Random pinning in a harmonic rhombic chain: the zero-point energy

Atoms of mass 1 (A) and 2 (B) on the infinite rhombic chain (each hub A is linked to the next through two B sites in parallel) have one displacement x each. An A site (1/3 of all) has 4 neighbours, and a B site has 2 neighbours. A bond costs ½K(x_i − x_j)², with K = 1, and each A site has a tether ½x². Independently, with probability 1/2, each tether has its stiffness multiplied by 4.
Bound the quantum ground-state energy per atom, e, with ħ = 1.

Bounds and ranges, including those in percent, are rounded outwards (lower ends down, upper ends up). Gaps and other percentages come from the printed bounds.

Let ξ = 1 or 4 be the factor on a tether's stiffness, so that ξ_k = ⟨ξᵏ⟩ = 5/2, 17/2, 65/2, 257/2, 1025/2. With D the force-constant matrix in mass-weighted coordinates, e = ½ tr √D per atom. This is 0.675890 to 0.675891 if every ξ = 1, and 0.787102 to 0.787103 if every ξ = 4. It is jointly concave in the ξ's and, as a trace norm, jointly convex in their square roots. By Jensen's inequality, the uniform crystal with ξ = 5/2 gives e ≤ 0.73621, and that with ξ = 9/4 = ⟨√ξ⟩² gives e ≥ 0.72696. Raising one ξ lowers D^(−1/2), and with it the slope of e in any other, so e is also concave in the probability. Two pure domains thus give e ≥ 1/2 × 0.675890 + 1/2 × 0.787102 ≥ 0.73149.

At most μ₀ = 1 mode per atom can have ω > 0. The moments μ_k = tr Dᵏ per atom are sums over closed walks on the atoms. Staying has the weight (4 + ξ)/m on A and 2/m on B, and stepping along a bond −K/m. Using one tether j times brings a factor ξ_j:
μ₁ = 2 + (1/3)ξ₁ = 17/6
μ₂ = 22/3 + (8/3)ξ₁ + (1/3)ξ₂ = 101/6
μ₃ = 32 + 18ξ₁ + 4ξ₂ + (1/3)ξ₃ = 731/6
μ₄ = 146 + (328/3)ξ₁ + (104/3)ξ₂ + (16/3)ξ₃ + (1/3)ξ₄ = 5581/6
μ₅ = 2026/3 + (1880/3)ξ₁ + (770/3)ξ₂ + (170/3)ξ₃ + (20/3)ξ₄ + (1/3)ξ₅ = 43757/6

Now 2e sums ω over the modes, and μ_k sums ω²ᵏ. By Hölder's inequality, e ≤ ½√(μ₀μ₁) ≤ 0.8417 and e ≥ ½√(μ₁³/μ₂) ≥ 0.5812. Polynomials that are nonnegative for ω ≥ 0 and have no odd power beyond ω, summed over the modes, do better:
(ω − 1)²(ω − 3)²(ω² + 8ω + 19) = ω⁶ − 23ω⁴ + 235ω² − 384ω + 171 ≥ 0, so 768e ≤ 171μ₀ + 235μ₁ − 23μ₂ + μ₃, or e ≤ 0.7442.
ω(ω − 1.5)²(ω − 3)²(44ω³ + 396ω² + 1251ω + 1458) = 44ω⁸ − 1026ω⁶ + 8322.75ω⁴ − 33716.25ω² + 29524.5ω ≥ 0, so 59049e ≥ 33716.25μ₁ − 8322.75μ₂ + 1026μ₃ − 44μ₄, or e ≥ 0.6689.

Such polynomials with n double roots need the moments up to μ_2n, and the best roots are Gauss nodes. The moments are exact, from an expansion in the fluctuations of ξ with the listed number of terms.
n | μ_2n/μ_(2n−1) | terms | e ≥ | e ≤ | gap/upper bound | seconds from n − 1 to n
2 | 7.63 | 22 | 0.681 | 0.741 | 8.1% | 0.002
3 | 7.98 | 40 | 0.7256 | 0.7339 | 1.1% | 0.002
4 | 8.15 | 66 | 0.7273 | 0.7323 | 0.68% | 0.002
5 | 8.23 | 108 | 0.73051 | 0.73184 | 0.18% | 0.002
6 | 8.27 | 166 | 0.73132 | 0.73181 | 0.067% | 0.002
8 | 8.30 | 362 | 0.731684 | 0.731745 | 0.0083% | 0.003
10 | 8.32 | 759 | 0.731730 | 0.731741 | 0.0015% | 0.005
In all, 0.731730 ≤ e ≤ 0.731741.

The random mixture lies 0.031% to 0.034% above two pure domains. At other probabilities, with n = 15:
probability | μ₁ | μ₂ | e ≥ | e ≤ | excess over domains
0.1 | 73/30 | 349/30 | 0.687102 | 0.687103 | 0.013% to 0.014%
0.25 | 31/12 | 163/12 | 0.703879 | 0.703881 | 0.026% to 0.027%
0.75 | 37/12 | 241/12 | 0.759478 | 0.759479 | 0.023% to 0.024%
0.9 | 97/30 | 661/30 | 0.776066 | 0.776067 | 0.010% to 0.012%